Cutting an open sawtooth chain of 5 triangles into fragments: lower bounds in the Hubbard model

The 11 sites have one orbital each, and the 15 bonds are 1–2–3–4–5–6, 1–7, 2–7, 2–8, 3–8, 3–9, 4–9, 4–10, 5–10, 5–11 and 6–11. The Hamiltonian is H = −t Σ hᵢⱼ + U Σ nᵢ↑nᵢ↓, where hᵢⱼ = Σσ (c†ᵢσ cⱼσ + h.c.) hops along a bond. Here t = −1 and U = 8, so energies are in units of |t|.

We bound E₀, the lowest energy of this finite lattice model with 12 electrons, using interacting pieces of at most five sites.

Bounds are rounded outwards (lower ones down, upper ones up). Gaps and percentages come from the printed numbers.

From above, the best determinant found, which breaks spin symmetry with |n↑ − n↓| up to 0.93, gives 3.300 and a Lanczos vector of spin 0 over 213,444 determinants gives E₀ ≤ 1.124, with a hopping energy of −10.2. For a lower bound, put xᵢ = nᵢ − 1 and qᵢ = xᵢ²/2. Since Σxᵢ = 1, the on-site terms equal 8Σqᵢ + 4, and any multiple μ(Σxᵢ − 1) can be subtracted. If H is cut into pieces, E₀ is at least the sum of their lowest eigenvalues, each taken over all electron numbers N and spins S (Anderson's bound).

Start with the triangles. Each term is shared equally among those of the five pieces that contain it. Here μ = 1.2, which leaves a constant of 5.2. Like pieces share a row.

piece | how many | N, S | energy ≥
h₁₂ + h₁₇ + h₂₇ + 8(q₁ + q₇) + 4q₂ − 1.2(x₁ + x₇) − 0.6x₂ | 2 | 3, 1/2 | −0.902
h₂₃ + h₂₈ + h₃₈ + 4(q₂ + q₃) + 8q₈ − 0.6(x₂ + x₃) − 1.2x₈ | 3 | 4, 0 | −1.184

So E₀ ≥ 5.2 − 2×0.902 − 3×1.184 = −0.156. The pieces' ground states disagree: ⟨q₂⟩ is 0.060 in {1, 2, 7} but 0.229 in {2, 3, 8} (the symmetry-averaged trial state has 0.104). Moving a little of a term to the piece where it contributes the higher energy raises the sum.

The next table tunes the shares, then adds a free-electron piece that spans the whole graph (its minimum is −Σ|one-electron levels|), and then lets overlapping pieces trade terms Sᵢ·Sⱼ, xᵢxⱼ and longer hops that cancel in the sum. Each entry has its own tuned μ. A piece that lies inside a larger one is dropped.

pieces | how many | sites in each | equal | tuned | free piece | trades | gap/hopping energy | seconds
bonds | 15 | 2 | −8.136 | −7.891 | −4.441 | −4.441 | 55% | 0.7
stars (a site and its neighbours) | 4 | 5 | 0.557 | 0.944 | 0.944 | 0.967 | 1.5% | 1.6
connected triples | 21 | 3 | −3.919 | 0.133 | 0.135 | 0.161 | 9.4% | 2.0
triangles | 5 | 3 | −0.075 | 0.102 | 0.114 | 0.114 | 9.9% | 0.3
connected sets of four | 28 | 4 | −2.909 | 0.587 | 0.587 | 0.610 | 5.0% | 5.5

For the stars, the three steps remove 68%, 0% and 4% of the equal shares' gap.

Here is a whole certificate on the stars, with the shares from the column “trades” rounded. Here μ = 1.06, which leaves a constant of 5.06. One piece is left with no terms. Copies are images under the symmetries of H. A piece's slack is its mean in the symmetry-averaged trial state less its bound.

piece | copies | N, S | energy ≥ | slack
h₁₂ + h₁₇ + h₂₇ + 0.54h₂₃ + 0.65h₂₈ + 0.35h₃₈ + 8(q₁ + q₇) + 6.59q₂ + 1.31q₃ + 4.25q₈ − 1.06(x₁ + x₇) − 1.03x₂ − 0.05x₃ − 0.67x₈ − 0.15x₂x₃ + 0.37x₂x₈ − 0.09x₃x₈ + 0.16S₂·S₃ + 0.14S₂·S₈ + 0.33S₃·S₈ | 2 | 5, 1/2 | −1.321 | 0.027
0.46h₂₃ + 0.35h₂₈ + 0.5h₃₄ + 0.65h₃₈ + 0.63h₃₉ + 0.37h₄₉ + 1.41q₂ + 5.26q₃ + 1.43q₄ + 3.75q₈ + 4q₉ − 0.03x₂ − 0.95x₃ − 0.06x₄ − 0.39x₈ − 0.53x₉ + 0.15x₂x₃ − 0.37x₂x₈ + 0.09x₃x₈ + 0.21x₃x₉ − 0.21x₄x₉ − 0.16S₂·S₃ − 0.14S₂·S₈ − 0.33S₃·S₈ − 0.02S₃·S₉ + 0.02S₄·S₉ | 2 | 5, 1/2 | −0.731 | 0.057

So E₀ ≥ 5.06 − 2×1.321 − 2×0.731 = 0.956. The slacks of all copies add up to 0.168, which is this certificate's gap, and 68% of that lies in the piece on {2, 3, 4, 8, 9} and its image. The best entry in the table of all the cuts gives 0.967 ≤ E₀ ≤ 1.124.